Is there a gap in a qutrit chain with the moves 01 ↔ 10 and 12 ↔ 21?

Each site of an infinite chain has the states |0⟩, |1⟩, |2⟩, and H = Σhᵢ, where hᵢ acts on 2 consecutive sites as P₁ + P₂ + (1/2)P₃, with orthogonal projectors on
P₁: 2|01⟩ − |10⟩
P₂: |12⟩ + |21⟩
P₃: the span of |11⟩, |20⟩
Bound Δ, the infimum of the positive spectrum over all finite defects and domain walls between zero-energy states.

Lower bounds on the levels εₘ are rounded down.

The moves conserve the counts N(1) and N(2). Up to period 3, the repeating patterns on which no term acts are 0 and 2.

On 3 sites, h₁+h₂ splits the strings on which it acts into connected classes:
001 010 100: [[4,−2,0], [−2,5,−2], [0,−2,1]]/5, eigenvalues 0, 3/5, 7/5
011 101 110: [[13,−4,0], [−4,10,−4], [0,−4,7]]/10, characteristic polynomial (x − 1)(100x² − 200x + 59), eigenvalues (10 − √41)/10, 1, (10 + √41)/10
012 021 102: [[13,5,−4], [5,5,0], [−4,0,2]]/10, characteristic polynomial x(5x² − 10x + 3), eigenvalues 0, (5 − √10)/5, (5 + √10)/5
020 (and 3 more with this spectrum): 1/2
111: 1
112 121 211: [[2,1,0], [1,2,1], [0,1,2]]/2, characteristic polynomial (x − 1)(2x² − 4x + 1), eigenvalues (2 − √2)/2, 1, (2 + √2)/2
120 201 210: [[10,0,5], [0,13,−4], [5,−4,7]]/10, characteristic polynomial 40x³ − 120x² + 100x − 17, eigenvalues 0.227, 1.16, 1.61
122 212 221: [[1,1,0], [1,2,1], [0,1,1]]/2, eigenvalues 0, 1/2, 3/2

Lower bounds. Let εₘ be the least nonzero level of m consecutive terms with open ends. Terms more than 1 apart commute, so their products are ≥ 0, and ‖h‖ ≤ 1. Squaring the block and adding its translates, as Knabe did, then gives Δ ≥ (mεₘ − 1)/(m − 1), which no length below makes positive. A semidefinite program also looks for a γ for which H² − γH splits into positive m-term pieces and positive distant products, so Δ ≥ γ.
m | largest matrix | εₘ ≥ | in the class of | unknowns in the program | γ | seconds
2 | 3 | 0.2273 | 120 | 4 | fails (≈ −0.034) | 0.02
3 | 6 | 0.1909 | 1122 | 32 | none | 0.04
4 | 10 | 0.1224 | 01222 | 180 | none | 0.09
5 | 20 | 0.0793 | 001222 | – | not run | 0.07
6 | 35 | 0.0538 | 0012222 | – | not run | 0.2
7 | 70 | 0.0392 | 00122222 | – | not run | 0.5

Upper bounds. H maps a finite defect in such patterns only to other shapes and positions of it, and any positive level among these is at least Δ (z is the Bloch phase per step, tried at ±1). A search of hundreds of defects for low levels gave these examples:
- …000 1 000… only hops, in steps of 1. On it 5H = 5 − 2z − 2z⁻¹. At z = 1 this is 1/5.
- …222 1 222… only hops, in steps of 1. On it 2H = 2 + z + z⁻¹. Its rank is 0 at z = −1 but 1 at z = 1. So a band rises continuously from zero, as about 0.50 times the squared change in wave number.

Hence Δ = 0, and no block of any length could give a positive bound.